Hydrogen in a hard sphere with a field gradient and an axial octupole

In atomic units and without spin, H = ½p² − 1/r − 0.04(2z² − x² − y²) + 0.02(2z³ − 3x²z − 3y²z) in the continuum ball r < 3, with ψ = 0 at its wall. Enclose E, the lowest level with L_z = 0. Levels are counted within that sector.

Bounds are rounded outwards (lower ones and floors down, upper ones up). Gaps come from the printed numbers.

Split off U = −0.04(2z² − x² − y²) + 0.02(2z³ − 3x²z − 3y²z), which is at least −0.72 − 1.08 = −1.8 in the ball. The rest separates, and local energies bound its first levels:
level | orbital | at least | with U = −1.8
1 | 1s | −0.424 | −2.224
2 | 2p | 0.481 | −1.319
3 | 2s | 1.111 | −0.689
4 | 3d | 1.292 | −0.508
5 | 4f | 2.203 | 0.403
6 | 3p | 2.516 | 0.716

Try f = (3 − r)Y(0, 0), where Y(ℓ, m) are normalized spherical harmonics with Condon–Shortley signs.
  (2z² − x² − y²)Y(0, 0) = r²[(2√5/5)Y(2, 0)], and ⟨r²⟩ = 18/7.
  (2z³ − 3x²z − 3y²z)Y(0, 0) = r³[(2√7/7)Y(3, 0)], and ⟨r³⟩ = 135/28.
With ⟨½p²⟩ = 5/9 and ⟨1/r⟩ = 5/6, E ≤ 5/9 − 5/6 ≤ −0.277, and the variance is 0.3156. Temple's bound E ≥ ⟨H⟩ − variance/(ρ − ⟨H⟩) needs a floor ρ under level 2 but above ⟨H⟩, and −1.319 is too low.

To raise it, replace U by sU − 1.8(1 − s), so that every level rises with s. A floor ρ for one level then stays valid at larger s. There, each negative root of (H − ρ)v = μ(H − ρ)²v in a basis gives a floor ρ + 1/μ for one of the levels below (Lehmann). With 105 polynomials, and each s chosen beforehand from their Ritz values:
s | floor used | new floors, from level 1 | seconds, given the matrices
0.15 | 0.716 for level 6 | −1.955, −1.064, −0.421, −0.249, 0.659 | 0.005
0.6 | 0.659 for level 5 | −1.146, −0.307, 0.354, 0.548 | 0.004
0.65 | 0.548 for level 4 | −1.057, −0.223, 0.438 | 0.004
1 | 0.438 for level 3 | −0.430, 0.357 | 0.004
With ρ = 0.357 as the floor for level 2, the single function f gives about −0.2778 − 0.3156/0.6348, so E ≥ −0.78. Two orthogonal functions, each normalized, do better:
function | row of H | row of H² | coefficient
(3 − r)Y(0, 0) | −0.278, 0.441 | 0.3928, 0.5164 | 5
(3 − r)(r − 3/2)Y(0, 0) | 0.441, 1.167 | 0.5164, 3.1533 | −1
That mixture has ⟨H⟩ ≈ −10.193/26 ≈ −0.392, ⟨H²⟩ ≈ 7.8093/26 ≈ 0.3004 and variance 0.147, so −0.59 ≤ E ≤ −0.39.

Lehmann's lower bound is Temple's for the best mixture. Here it and Ritz's upper bound use polynomials in r, x, y and z that vanish at the wall, and Δ ≈ 0.787 is the distance to level 2.
degree | functions | Lehmann from 0.357 | Ritz | gap/Δ | seconds, given the matrices
1 | 1 | −0.78 | −0.27 | 0.65 | 0.003
2 | 3 | −0.59 | −0.40 | 0.24 | 0.003
3 | 6 | −0.454 | −0.425 | 0.037 | 0.003
4 | 10 | −0.4318 | −0.4292 | 0.0033 | 0.004
5 | 15 | −0.42973 | −0.42957 | 2.0e-4 | 0.004
7 | 28 | −0.4296169 | −0.4296095 | 9.4e-6 | 0.004
9 | 45 | −0.42961058 | −0.42961033 | 3.2e-7 | 0.005
The first floor, −1.319, is below E itself.

The best function has ⟨2z² − x² − y²⟩ ≈ 0.205 (f has 0) and ⟨2z³ − 3x²z − 3y²z⟩ ≈ −0.199 (f has 0), and its largest weights are 0.9966 on Y(0, 0), 0.0025 on Y(2, 0), 7.7e-4 on Y(3, 0), 1.0e-4 on Y(1, 0) and 8.4e-6 on Y(4, 0) (uncertified).

Scaling the applied fields:
factor | steps in s | level 2's floor before | after | lower | upper
0.1 | 1 | 0.301 | 0.471 | −0.42402 | −0.42401
0.3 | 1 | −0.059 | 0.449 | −0.42444 | −0.42443
0.7 | 3 | −0.779 | 0.400 | −0.42662 | −0.42661
1 | 4 | −1.319 | 0.357 | −0.42962 | −0.42961
1.3 | 5 | −1.859 | 0.306 | −0.43404 | −0.43403